Twelve s and d bosons between the U(5) and SU(3) limits: the lowest L = 0 level

In the interacting boson model of a nucleus, twelve bosons occupy one s and five d states. With n_d the number of d bosons, d̃_m = (−1)^m d_(−m) and T_k = [d† × d̃] coupled to rank k,
H = 95 n_d − Q·Q + n_d², Q = d†s + s†d̃ − (√7/2) T₂,
in units of the quadrupole strength. Bound E, the lowest energy with angular momentum L = 0.

After allowing for any numerical error, bounds are rounded outwards (lower ones down, upper ones up), and gaps come from the printed numbers. In the pair matrices, diagonal elements are rounded down, and the others away from zero.

Q is a generator of SU(3), and Q·Q = C/2 − 3L(L + 1)/8, with the Casimir C = λ² + μ² + λμ + 3λ + 3μ. So at L = 0, H = f − 0.5 C, with f = 95 n_d + n_d², and E is at least the sum of the parts' minima. This L allows the d-boson seniorities τ = 0, 3, 6, 9, 12 with n_d = τ, τ + 2, …, and f is least at n_d = 0, τ = 0. With C ≤ 24·27 (at λ = 24, μ = 0), E ≥ 0 − 324 ≥ −324.00.

H is also a sum over 66 pairs, once one-body terms are shared among 11 partners. On the pair states (s², d²) of spin 0, (sd, d²) of spin 2 and d² of spin 4, the pair Hamiltonian, rounded so that its lowest eigenvalues can only fall, is [−0.9091, −4.4722; −4.4722, 15.4545], [6.0227, 3.7417; 3.7417, 19.7045] and 17.9545, with lowest eigenvalues ≥ −2.0516, 5.0662 and 17.9545. So E ≥ 66·(−2.0516) ≥ −135.41. Fixing ⟨L·L⟩ = 0 gives −92.92. That optimum is no state, since its unrounded moments give ⟨|d†s − s†d̃|²⟩ ≈ −5.4 and ⟨T₃·T₃⟩ ≈ −1.6.

Squares of one-body operators can't be negative, so they can be subtracted from H first, as can any multiple of L·L, which vanishes in this sector. The best choice, rounded, is O₁†·O₁ + 1.93704 L·L, with O₁ = −0.3318 d†s + 2.2867 s†d̃ + 0.5754 (√7/2) T₂. The pair matrices become [−1.0092, −1.0791; −1.0791, 34.371], [−0.9511, 1.6373; 1.6373, 28.4058] and −1.0421, with lowest eigenvalues ≥ −1.0421, −1.0422 and −1.0421. So E ≥ 66·(−1.0422) ≥ −68.79. Unrounded, the bound is −68.78. Reoptimized, it falls to −79.82 without the squares of rank 2, while any other one kind can be left out to these digits.

The lowest L = 0 states of the three symmetry limits, and diagonalization (358 states), give upper bounds. The relaxations' moments are uncertified.
source | bound on E | ⟨n_d⟩ | ⟨n_d²⟩ | ⟨Q·Q⟩
U(5) vibrator | ≤ −59.99 | 0 | 0 | 60.00
O(6) γ-soft rotor | ≤ 292.22 | 5.08 | 29.19 | 219.29
SU(3) rotor | ≤ 464.42 | 7.65 | 61.46 | 324.00
diagonalization | ≤ −68.70 | 0.12 | 0.25 | 80.08
with squares (40 ms) | ≥ −68.78 | 0.12 | 0.25 | 80.46
pairs and L·L (20 ms) | ≥ −92.92 | 0.32 | 3.84 | 127.12
So −68.78 ≤ E ≤ −68.70, with the lower bound from the unrounded squares, which aren't printed. Relative to the quadrupole energy 80.08, the gaps are 319% for the separate Casimirs, 30% for pairs with ⟨L·L⟩ fixed and 0.10% with squares.

Two lower bounds and the upper bound, for even L up to 8:
L | Casimirs | with squares | E ≤
0 | −324.00 | −68.78 | −68.70
2 | −225.75 | −57.01 | 3.81
4 | −122.50 | −29.22 | 80.99
6 | −14.25 | 14.58 | 163.74
8 | 99.00 | 74.42 | 252.47
E(2) − E(0) lies between 11.69 and 72.59, and the ratio [E(4) − E(0)]/[E(2) − E(0)] between 0.54 and 12.81.